When does the finite-range well 3 − r² first bind in the s wave? Pointwise and averaged bounds

Take H = −∇² − g v(r) (ħ = 1, mass ½) in the continuum in three dimensions, with v(r) = 3 − r² for r < 1 and v = 0 beyond. Bound states with ℓ = 0 appear at g = g₁, g₂, …. Write the radial function at zero energy as f, and bound g₁ by iterating from f₀ = 1 − r²/3. Compare the start 1 − r⁴/5, and the case of ℓ = 1.

Bounds are rounded outwards (lower ones down, upper ones up), and Temple's parameter ρ is rounded down. Errors and gaps come from the printed numbers.

Let h = Gf be the bounded solution of −h″ − 2h′/r = v f on r ≤ 1 with h′(1) = −h(1), which joins on to the radial function 1/r outside. G has a positive kernel and eigenvalues 1/gⱼ, so g₁ lies between the extremes of f/Gf for any positive f (Collatz–Wielandt). Put fₙ₊₁ = Gfₙ.

v f₀ = 3 − 2r² + r⁴/3
f₁ = 19/18 − r²/2 + r⁴/10 − r⁶/126
f₀/f₁ has its minimum 1/(19/18) = 18/19 ≈ 0.94737 at r = 0, and has its maximum (2/3)/(68/105) = 35/34 ≈ 1.0294 at r = 1. Indeed f₀ − (18/19)f₁ = r²(280 − 189r² + 15r⁴)/1995 ≥ 0.
v f₁ = 19/6 − 23r²/9 + 4r⁴/5 − 13r⁶/105 + r⁸/126
f₂ = 893/840 − 19r²/36 + 23r⁴/180 − 2r⁶/105 + 13r⁸/7560 − r¹⁰/13860
f₁/f₂ has its minimum (19/18)/(893/840) = 140/141 ≈ 0.99291 at r = 0, and has its maximum (68/105)/(6712/10395) = 1683/1678 ≈ 1.0030 at r = 1.

G is symmetric, so aᵢ₊ⱼ = ∫₀¹ r² v fᵢ fⱼ dr depends only on i + j, and each aₖ/aₖ₊₁ is a Rayleigh quotient above g₁.
a₀ = 1 − 3/5 + 1/7 − 1/81 = 1504/2835 ≈ 0.5305115
a₁ = 19/18 − 13/18 + 223/945 − 41/945 + 31/6930 − 1/4914 = 71648/135135 ≈ 0.5301957, a₀/a₁ = 6721/6717 ≈ 1.000596
a₂ = 29511424/55665225 ≈ 0.5301591, a₁/a₂ = 11989845/11989016 ≈ 1.000069
a₃ ≈ 0.5301548, a₂/a₃ ≈ 1.000008
a₄ ≈ 0.5301543, a₃/a₄ ≈ 1.000001

Temple's inequality needs a number ρ ≤ g₂. Here Tr G = ∫₀¹ r v dr = 5/4 = 1.25, so g₁ ≤ a₁/a₂ ≤ 1.001 gives g₂ ≥ 1/(5/4 − 1/1.001) ≥ 3.98. With ρ = 3.98, g₁ ≥ (ρaₖ₊₁ − aₖ)/(ρaₖ₊₂ − aₖ₊₁) if the numerator is positive, and k = 0 gives about 1.57967/1.57984. The row for fₙ gives the extremes of fₙ₋₁/fₙ, and then Temple's lower and Rayleigh's upper bound from the unrounded moments up to a₂ₙ, each pair with its relative gap.

iterate | least ratio | greatest | gap/g₁ | Temple | Rayleigh | gap/g₁
f₁ | 0.947 | 1.030 | 8.3% | 0.99989 | 1.000070 | 0.018%
f₂ | 0.9929 | 1.0030 | 1.0% | 0.9999985 | 1.00000096 | 0.00025%

A validated node count gives 0.999999999 < g₁ < 1.000000001, and g₂ ≈ 8.457. Measured from the middle of that interval, the last step divided the least ratio's error by 7.5 and Rayleigh's by 73.

Starting instead from f₀ = 1 − r⁴/5:
v f₀ = 3 − r² − 3r⁴/5 + r⁶/5
f₁ = 47/40 − r²/2 + r⁴/20 + r⁶/70 − r⁸/360
f₀/f₁ has its minimum 1/(47/40) = 40/47 ≈ 0.85106 at r = 0, and has its maximum (4/5)/(232/315) = 63/58 ≈ 1.0862 at r = 1. Indeed f₀ − (40/47)f₁ = r²(6300 − 3591r² − 180r⁴ + 35r⁶)/14805 ≥ 0.
v f₁ = 141/40 − 107r²/40 + 13r⁴/20 − r⁶/140 − 19r⁸/840 + r¹⁰/360
f₂ = 181313/151200 − 47r²/80 + 107r⁴/800 − 13r⁶/840 + r⁸/10080 + 19r¹⁰/92400 − r¹²/56160
f₁/f₂ has its minimum (47/40)/(181313/151200) = 177660/181313 ≈ 0.97985 at r = 0, and has its maximum (232/315)/(164464/225225) = 20735/20558 ≈ 1.0086 at r = 1.
a₀ = 1 − 1/5 − 6/35 + 2/45 + 3/275 − 1/325 = 153344/225225 ≈ 0.6808480
a₁ = 1441152/2127125 ≈ 0.6775117, a₀/a₁ = 101830/101331 ≈ 1.004924
a₂ ≈ 0.6771262, a₁/a₂ ≈ 1.000569
So a₁/a₂ gives g₁ ≤ 1.00057, an error of 0.057% instead of 0.0070%, and f₁/f₂ lies between 0.979 and 1.0087, a gap of 3.0% instead of 1.0%.

For ℓ = 1, the radial function is r f, −h″ − 4h′/r = v f with h′(1) = −3h(1), and aᵢ₊ⱼ = ∫₀¹ r⁴ v fᵢ fⱼ dr. From f₀ = 1 − 3r²/5:
v f₀ = 3 − 14r²/5 + 3r⁴/5
f₁ = 3/10 − 3r²/10 + r⁴/10 − r⁶/90
f₀/f₁ has its minimum 1/(3/10) = 10/3 ≈ 3.3333 at r = 0, and has its maximum (2/5)/(4/45) = 9/2 = 4.5 at r = 1. Indeed f₀ − (10/3)f₁ = r²(54 − 45r² + 5r⁴)/135 ≥ 0.
v f₁ = 9/10 − 6r²/5 + 3r⁴/5 − 2r⁶/15 + r⁸/90
f₂ = 211/2700 − 9r²/100 + 3r⁴/70 − r⁶/90 + r⁸/660 − r¹⁰/11700
f₁/f₂ has its minimum (3/10)/(211/2700) = 810/211 ≈ 3.8389 at r = 0, and has its maximum (4/45)/(14408/675675) = 15015/3602 ≈ 4.1685 at r = 1.
a₀ = 3/5 − 23/35 + 19/75 − 9/275 = 944/5775 ≈ 0.1634632
a₁ = 9/50 − 87/350 + 11/75 − 37/825 + 41/5850 − 1/2250 = 14944/375375 ≈ 0.03981086, a₀/a₁ = 3835/934 ≈ 4.105996
a₂ = 4558144/467663625 ≈ 0.009746629, a₁/a₂ = 4072707/997094 ≈ 4.084577
a₃ ≈ 0.002389411, a₂/a₃ ≈ 4.079093
a₄ ≈ 0.0005859771, a₃/a₄ ≈ 4.077653
Tr G = 5/12 ≈ 0.41667 and g₁ ≤ a₁/a₂ ≤ 4.085 allow ρ = 5.81. Temple's quotient at f₂ is about 0.00413585/0.00101512, so the moments give 4.0742 ≤ g₁ ≤ 4.07766, while f₁/f₂ lies between 3.83 and 4.169. These gaps are 0.085% and 8.3% of the node count's g₁ ≈ 4.077.